A stack of four layers of electrons and holes

Fermions with the Coulomb interaction fill parallel planes, each with density 1/(πr_s²) and a neutralizing background in that plane, with no tunnelling. In Hartree units, we bound the ground-state energy per particle, ε, for d = 0.6, 1 and 2.

Layer | Height z | Charge | r_s | Flavours | Principal masses
1 | 0 | −1 | 0.8 | 4 | 1
2 | d | −1 | 1.5 | 2 | 1
3 | 2d | 1 | 0.8 | 4 | 1
4 | 3d | 1 | 1.5 | 1 | 1, 9

Bounds on ε are rounded outwards (lower ones down, upper ones up). Gaps and the trial's gain come from the printed numbers.

A layer with ν flavours has kinetic energy at least t = 1/(ν m r_s²), and its Fermi sea has the exchange energy −8/(3π√ν r_s), with m the masses' geometric mean and exchange reduced by the ellipse. From above, each layer is independently a sea, a polarized sea or a crystal (a polarized determinant of Gaussians on a triangular lattice). Let x be its share of the particles.

Layer | Share x | t | Exchange | Best state | Kinetic | Potential
1 | 225/578 | 0.39062 | −0.531 | sea | 0.3906 | −0.5305
2 | 64/578 | 0.22222 | −0.400 | sea | 0.2222 | −0.4001
3 | 225/578 | 0.39062 | −0.531 | sea | 0.3906 | −0.5305
4 | 64/578 | 0.14815 | −0.526 | sea | 0.1481 | −0.5259
So Σxt = 0.34513 and ε ≤ −0.170.

From below (Onsager, Lieb–Narnhofer), smear each charge of layer i, and its background, over a ball of radius Rᵢ, and let zᵢⱼ be the layers' distances. By Newton's theorem that can only lower repulsion, and leaves attraction alone if Rᵢ + Rⱼ ≤ zᵢⱼ. The smeared energy is positive, once the self-energies 3x/(5R) are added. A sheet's potential is −2πn|z|, so unsmearing the backgrounds costs xᵢ⟨|zᵢⱼ + h − h′| − zᵢⱼ⟩/r_s,j² for each ordered pair of layers, h and h′ being heights in their balls. Within a layer that's 18xR/(35r_s²). For hollow shells 3/5 and 18/35 become 1/2 and 2/3.

d = 0.6 | 1 | 2 | 3 | 4
R | 0.82 | 0.22 | 0.38 | 0.95
R/r_s | 1.0 | 0.15 | 0.48 | 0.63
self-energy | 0.28483 | 0.30198 | 0.61464 | 0.06993
own background | 0.25650 | 0.00557 | 0.11887 | 0.02404
Opposite charges about touch for 1–3 (0.82 + 0.38 ≤ 1.2), 2–3 (0.22 + 0.38 ≤ 0.6), 1–4 (0.82 + 0.95 ≤ 1.8) and 2–4 (0.22 + 0.95 ≤ 1.2). The overlap 3–4 (0.38 + 0.95 > 0.6) costs 0.01211 and 1–2 (0.82 + 0.22 > 0.6) costs 0.00396. So ε ≥ 0.34513 − 1.27138 − 0.40498 − 0.01607, which certifies −1.348.

d = 1 | 1 | 2 | 3 | 4
R | 0.86 | 0.42 | 0.58 | 1.18
R/r_s | 1.1 | 0.28 | 0.73 | 0.79
self-energy | 0.27159 | 0.15818 | 0.40270 | 0.05630
own background | 0.26902 | 0.01063 | 0.18143 | 0.02986
Opposite charges about touch for 2–3 (0.42 + 0.58 ≤ 1). The overlap 3–4 (0.58 + 1.18 > 1) costs 0.00488 and 1–2 (0.86 + 0.42 > 1) costs 0.00014. So ε ≥ 0.34513 − 0.88877 − 0.49094 − 0.00502, which certifies −1.040.

d = 2 | 1 | 2 | 3 | 4
R | 0.86 | 1.17 | 0.83 | 1.59
R/r_s | 1.1 | 0.78 | 1.0 | 1.1
self-energy | 0.27159 | 0.05678 | 0.28140 | 0.04178
own background | 0.26902 | 0.02961 | 0.25963 | 0.04024
Opposite charges about touch for 2–3 (1.17 + 0.83 ≤ 2). The overlap 3–4 (0.83 + 1.59 > 2) costs 0.00009. The remaining overlap 1–2 costs less than 0.00001. So ε ≥ 0.34513 − 0.65155 − 0.59850 − 0.00010, which certifies −0.906.

ε ≥ | d = 0.6 | d = 1 | d = 2
equal shells | −1.585 (R = 0.3) | −1.094 (R = 0.5) | −0.979 (R = 0.76)
unequal shells | −1.260 | −1.028 | −0.950
unequal balls | −1.348 | −1.040 | −0.906
best gap/0.515, the trial's gain over Σxt | 212% | 167% | 143%